Two-sided bounds on the π ionization energies of 3-chlorofuran

3-Chlorofuran, C₄H₃ClO, is the planar ring O–CH–C(Cl)–CH–CH, numbered 1 to 5 in that order, with Cl6 on C3. The ring atoms lie on a circle in the yz plane, with z pointing from its centre to O1 and numbers increasing from +z towards +y, and outside bonds are radial. It has O1–C2 = 1.34, C2–C3 = 1.38, C3–C4 = 1.43, C4–C5 = 1.37, C5–O1 = 1.34, C3–Cl6 = 1.73 and C–H = 1.09 Å. Ĥ is the Coulomb Hamiltonian of 8 π electrons (44 more are frozen) in 6 orbitals: π₁² π₂² π₃² π₄² of Hartree–Fock (RHF) in cc-pVDZ, and the 2 virtual π combinations closest to the STO-3G space. Its rounded integrals define a finite-basis problem, not the continuum one. Energies are in eV, with totals counted from E(RHF) = −687.553 Eh. The Fock levels are π₁ −17.92 (60% on O1), π₂ −13.85 (70% on Cl6), π₃ −10.56 (38% on C4), π₄ −8.85 (37% on C2), π₅ 6.44 (34% on C2) and π₆ 9.00 (38% on C4). Percentages are uncertified weights of orbitals on atoms and, below, of vectors in excitations i → a of the RHF determinant (only the largest are listed).

ψ is the lowest of 105 ¹A′ states (in Cs). Bound the vertical ionization energies I₁ ≤ I₂ ≤ …, counted within each symmetry, to ²A″ states of C₄H₃ClO⁺ in the same orbitals, with trial spaces of up to n + 1 holes and n particles (1h, 2h1p, …) and sharp floors under higher levels. Bounds are rounded outwards. Widths are taken from the printed bounds; other table entries, intermediate steps and diagnostics use unrounded values.

As exceptions, the intervals for I + ε and comparisons between bounds come from the printed numbers. In the tables, the Ritz value θ₁ is an upper bound, and so is rounded up.

A converged Temple bound fixes ψ's energy at −1.3568. Counted from there, Ritz values θ_j are upper bounds on I_j. Let W be the Gram matrix of their residuals, with W₁₁ = σ₁². Let β_m be level m + 1, rounded down after an untimed diagonalization and proved by a Cholesky factorization, so that I_(m+1) ≥ β_m. If θ_m < β_m, the eigenvalues of the m×m matrix θ_j δ_jk − W_jk/√((β_m − θ_j)(β_m − θ_k)) are lower bounds on I₁ to I_m (Lehmann; Temple for m = 1).

²A″ has 210 states, beginning with 93% π₄ hole, 91% π₃ hole, 90% π₂ hole and 50% π₄² → π₅, and β₁ = 10.32, β₂ = 13.43 and β₃ = 14.90. The bare π₄ hole has θ = 8.851 + 1.357, and 28% of its variance is from 2h1p terms; its largest part is 12% π₁² π₄ → π₅². At 3h2p, θ₁ = 9.068, θ₂ = 10.366, W₁₁ = 1.163, W₂₂ = 1.588 and |W₁₂| = 0.09930. Temple gives I₁ ≥ 9.068 − 1.163/(10.32 − 9.068) ≈ 8.13. For m = 2 the diagonal is 9.068 − 1.163/4.362 = 8.80 and 10.366 − 1.588/3.064 = 9.85, and the coupling 0.09930/√(4.362×3.064) = 0.0272, so I₁ ≥ 8.80 and I₂ ≥ 9.84.
space | size | ms | θ₁ | σ₁ | I₁ ≥ (m = 1) | I₁ ≥ (m = 2) | I₁ ≥ (m = 3) | I₂ without β₁ | I₃ without β₂
1h | 4 | 0.3 | 10.21 | 4.87 | −201 | −8.85 | – | [2.92, 11.92] | ≤ 15.21
2h1p | 36 | 0.3 | 9.74 | 4.18 | −19.93 | 1.28 | −103 | [5.34, 11.27] | [6.46, 14.67]
3h2p | 120 | 0.7 | 9.07 | 1.08 | 8.13 | 8.80 | 8.86 | [10.01, 10.37] | [11.74, 13.51]
4h3p | 190 | 1 | 9.044 | 0.521 | 8.830 | 8.980 | 8.995 | [10.21, 10.34] | [12.68, 13.47]
At 3h2p, m = 3 is 4.5 times as tight as Temple.

The best bounds, including those from β, compare with Koopmans' theorem (ε is the Fock level, as rounded) as follows, for the distinct tabulated levels enclosed to within 2 eV:
state | largest part | I | width/I | Koopmans' −ε | I + ε
1 ²A″ | 93% π₄ hole | [8.995, 9.044] | 0.54% | 8.85 | [0.145, 0.194]
2 ²A″ | 91% π₃ hole | [10.32, 10.34] | 0.19% | 10.56 | [−0.24, −0.22]
3 ²A″ | 90% π₂ hole | [13.43, 13.47] | 0.30% | 13.85 | [−0.42, −0.38]